Replacing the long-range repulsion in the cation of maleic anhydride by a short-range lower bound

The neutral parent is C₄H₂O₃, with the SMILES O=C1C=CC(=O)O1. Its seven heavy atoms, numbered in that order, have one π orbital each, and the seven bonds are 1–2–3–4–5–6, 2–7 and 5–7. The Hamiltonian is H = −t Σ hᵢⱼ + Σ εᵢnᵢ + U Σ nᵢ↑nᵢ↓ + Σ Vᵢⱼ(nᵢ − zᵢ)(nⱼ − zⱼ), where hᵢⱼ = Σσ (c†ᵢσ cⱼσ + h.c.) hops along a bond. Here t = 2.4 eV and U = 8 eV. The site energy εᵢ is −4 eV on oxygens 1 and 6, −10 eV on oxygen 7, and 0 elsewhere. The core charge zᵢ is 2 on atom 7, and 1 elsewhere. The geometry is idealized as flat, with bonds of 1.4 Å, regular rings and radial bonds from the rings. The last sum has each pair of atoms once. At r Å apart, Vᵢⱼ is the screened form U/(2√(1 + 0.6117r²)) rounded to 0.01 eV, which at the shortest distances gives 2.70 eV at 1.40 Å, 1.97 eV at 2.265 Å and 1.82 eV at 2.495 Å.

E₀ is the lowest energy of this finite Pariser–Parr–Pople model with seven π electrons. How much of the repulsion can a short-range model keep, while staying below it as an operator?

Bounds are rounded outwards (lower ones down, upper ones up), and the uniform repulsion W is rounded down. Errors come from the printed numbers.

Up to one-body terms the repulsion is ½Σᵢⱼ Vᵢⱼnᵢnⱼ, with Vᵢᵢ = U. Its rows for inequivalent atoms are:
atom 1: 8.00, 2.70, 1.82, 1.33, 1.33, 1.00, 1.82
atom 2: 2.70, 8.00, 2.70, 1.97, 1.97, 1.33, 2.70
atom 3: 1.82, 2.70, 8.00, 2.70, 1.97, 1.33, 1.97
atom 7: 1.82, 2.70, 1.97, 1.97, 2.70, 1.82, 8.00

Put xᵢ = nᵢ − ρᵢ, with ρ = (1.09, 0.73, 0.81, 0.81, 0.73, 1.09, 1.74) rounded from the symmetry-averaged density of H's numerical ground state, so that Σxᵢ = 0; all eigenvalues below are on such neutral vectors. If V − W is positive semidefinite on them, dropping ½x·(V − W)x can only lower the energy. This is Onsager's argument, and it leaves the repulsion W and a one-body potential. The simpler model's ground state, tried in the full H, also gives an upper bound. A uniform on-site W can be as large as V's least eigenvalue, 4.759 eV, whose charge pattern is (0.15, −0.56, 0.16, 0.16, −0.56, 0.15, 0.52). With W = 4.75 eV, the dropped term's mean in H's numerical ground state is spread over V's eigenvectors as follows.

eigenvalue v | ⟨x²⟩ along it | ½(v − 4.75)⟨x²⟩
4.759 | 0.4668 | 0.002
4.762 | 0.5551 | 0.003
5.365 | 0.4406 | 0.135
6.017 | 0.2576 | 0.163
6.793 | 0.2332 | 0.238
8.203 | 0.1582 | 0.273

A small semidefinite program then chooses, for each of two ranges, a W that is positive semidefinite on neutral vectors and makes that mean nearly least, and V − W ⪰ 0 is checked exactly after rounding. The table has one entry of each symmetry class where some W isn't 0.

atom or pair | V | W on-site | W up to one bond
1 | 8.00 | 6.00 | 6.04
2 | 8.00 | 4.07 | 5.56
3 | 8.00 | 5.00 | 5.78
7 | 8.00 | 5.51 | 5.82
1–2 | 2.70 | 0 | 0.71
2–3 | 2.70 | 0 | 0.39
2–7 | 2.70 | 0 | 0.65
3–4 | 2.70 | 0 | 0.74

Each interacting model's energy is certified by Cholesky factorization in every spin sector, in about 0.5 s. The best determinant found gives −32.397 eV, which is 0.926 eV above the last row's upper bound. Errors are measured from that bound, as shares of this correlation energy.

W | largest eigenvalue of V − W | dropped term's mean in H's state | Σ⟨nᵢ↑nᵢ↓⟩ in the simpler model | E₀ ≥ | E₀ ≤ | lower bound's error
none (Hartree) | 8.20 | 5.830 | 1.75 | −40.503 | −31.271 | 775%
uniform on-site | 3.45 | 0.814 | 1.49 | −34.181 | −33.276 | 93%
on-site | 3.20 | 0.600 | 1.46 | −33.946 | −33.298 | 67%
up to one bond | 1.67 | 0.262 | 1.45 | −33.593 | −33.315 | 29%
all of V | 0.00 | 0.000 | 1.44 | −33.324 | −33.323 | –

Cutting V off in the fluctuations x, while keeping the one-body potential, isn't safe. Taking U alone or U and the bonds' Vᵢⱼ as W leaves least eigenvalues of −3.24 and −3.52 eV in V − W, and gives energies of about −30.920 and −33.020 eV, both above E₀.